Spectral gap of a quantum graph with seven vertices and 14 wires

The wires are AG, BD of length 1; AE, BC, CD, DE, DF, EF of length 2; AB, AC, AD, BG, CF, FG of length 3. The Hamiltonian is −d²/dx², with ψ continuous and outgoing slopes that add up to zero at each vertex, so λ₁ = 0. Bound the gap λ₂. Does deleting a wire raise it or lower it?

Bounds are rounded outwards (lower ones down, upper ones up). Percentages and ratios come from the printed bounds.

No single cut disconnects the graph, so rearrangement compares it with a ring of the same length 32: λ₂ ≥ π²/256 ≥ 0.0385.

From above, take ψ linear on each wire, with A = −6, B = −7, C = −1, D = 1, E = 8, F = 12, G = −6.

wire | ℓ | ∫ψ′² | ∫ψ | ∫ψ²
AB | 3 | 1/3 | −39/2 | 127
AC | 3 | 25/3 | −21/2 | 43
AD | 3 | 49/3 | −15/2 | 31
AE | 2 | 98 | 2 | 104/3
AG | 1 | 0 | −6 | 36
BC | 2 | 18 | −8 | 38
BD | 1 | 64 | −3 | 43/3
BG | 3 | 1/3 | −39/2 | 127
CD | 2 | 2 | 0 | 2/3
CF | 3 | 169/3 | 33/2 | 133
DE | 2 | 49/2 | 9 | 146/3
DF | 2 | 121/2 | 13 | 314/3
EF | 2 | 8 | 20 | 608/3
FG | 3 | 108 | 9 | 108
all | 32 | 1394/3 | −9/2 | 3146/3

With its mean removed, λ₂ ≤ (1394/3)/(3146/3 − (−9/2)²/32) = 178432/402445 ≤ 0.4434.

On all such functions, ∫ψ′² − 0.42∫ψ² has the diagonal (0.82, 0.9067, 0.2667, 1.433, 0.66, 0.2667, 0.6867) and the off-diagonals −1.07 for ℓ = 1, −0.64 for ℓ = 2 and −0.5433 for ℓ = 3. Of its pivots 0.820, 0.547, −1.92, 4.13, 0.579, 0.220, 0.307, one is negative, so these functions' gap exceeds 0.42. The rest of a general ψ vanishes at the vertices, adds its energy without a cross term, and costs at least π²/9. By Cauchy–Schwarz, 1/λ₂ ≤ 1/0.42 + 9/π², so λ₂ ≥ 0.3036. Dividing the wires into equal elements, the same two arguments give:

length | nodes | lower | upper | width/upper | time
1 | 25 | 0.358 | 0.373 | 4.0% | 1 ms
1/2 | 57 | 0.3605 | 0.3640 | 0.96% | 3 ms
1/4 | 121 | 0.36103 | 0.36187 | 0.23% | 8 ms
1/8 | 249 | 0.36114 | 0.36136 | 0.061% | 40 ms

On a wire of length ℓ, a solution of energy k² is fixed by its end values, which allows an exact count. The number of levels below k² is Σ⌊kℓ/π⌋ plus the number of negative Gaussian pivots of the vertex matrix with diagonal Σ cot kℓ and off-diagonals −1/sin kℓ.

Here every kℓ is below π, so only the pivots count.

k | pivots, A to G | count
0.60098 | 1.14, 0.443, −9.68, 5.84, 0.984, 0.126, 0.00051 | 1
0.60099 | 1.14, 0.443, −9.68, 5.84, 0.984, 0.126, −0.00050 | 2

The count alone gives 0.361176 ≤ λ₂ ≤ 0.361189, and its lower bound is 9.4 times the first one.

Deleting a wire removes both a connection and some length. The same count is repeated for each wire.

deleted | trial ψ at its vertices | new λ₂ ≥ | new λ₂ ≤ | change of midpoint
FG | 12, −6 | 0.29253 | 0.29254 | −19%
AE | −6, 8 | 0.27612 | 0.27613 | −24%
CF | −1, 12 | 0.31206 | 0.31207 | −14%
DF | 1, 12 | 0.30435 | 0.30436 | −16%
BD | −7, 1 | 0.25114 | 0.25115 | −30%
AD | −6, 1 | 0.35127 | 0.35128 | −2.7%
DE | 1, 8 | 0.33864 | 0.33865 | −6.2%
BC | −7, −1 | 0.31038 | 0.31039 | −14%
AC | −6, −1 | 0.32689 | 0.32690 | −9.5%
EF | 8, 12 | 0.32373 | 0.32374 | −10%
CD | −1, 1 | 0.35841 | 0.35842 | −0.77%
AB | −6, −7 | 0.39101 | 0.39102 | +8.3%
BG | −7, −6 | 0.35849 | 0.35850 | −0.74%
AG | −6, −6 | 0.22669 | 0.22670 | −37%

Among these, the largest rise is 8.3%, for AB, and the largest fall is 37%, for AG.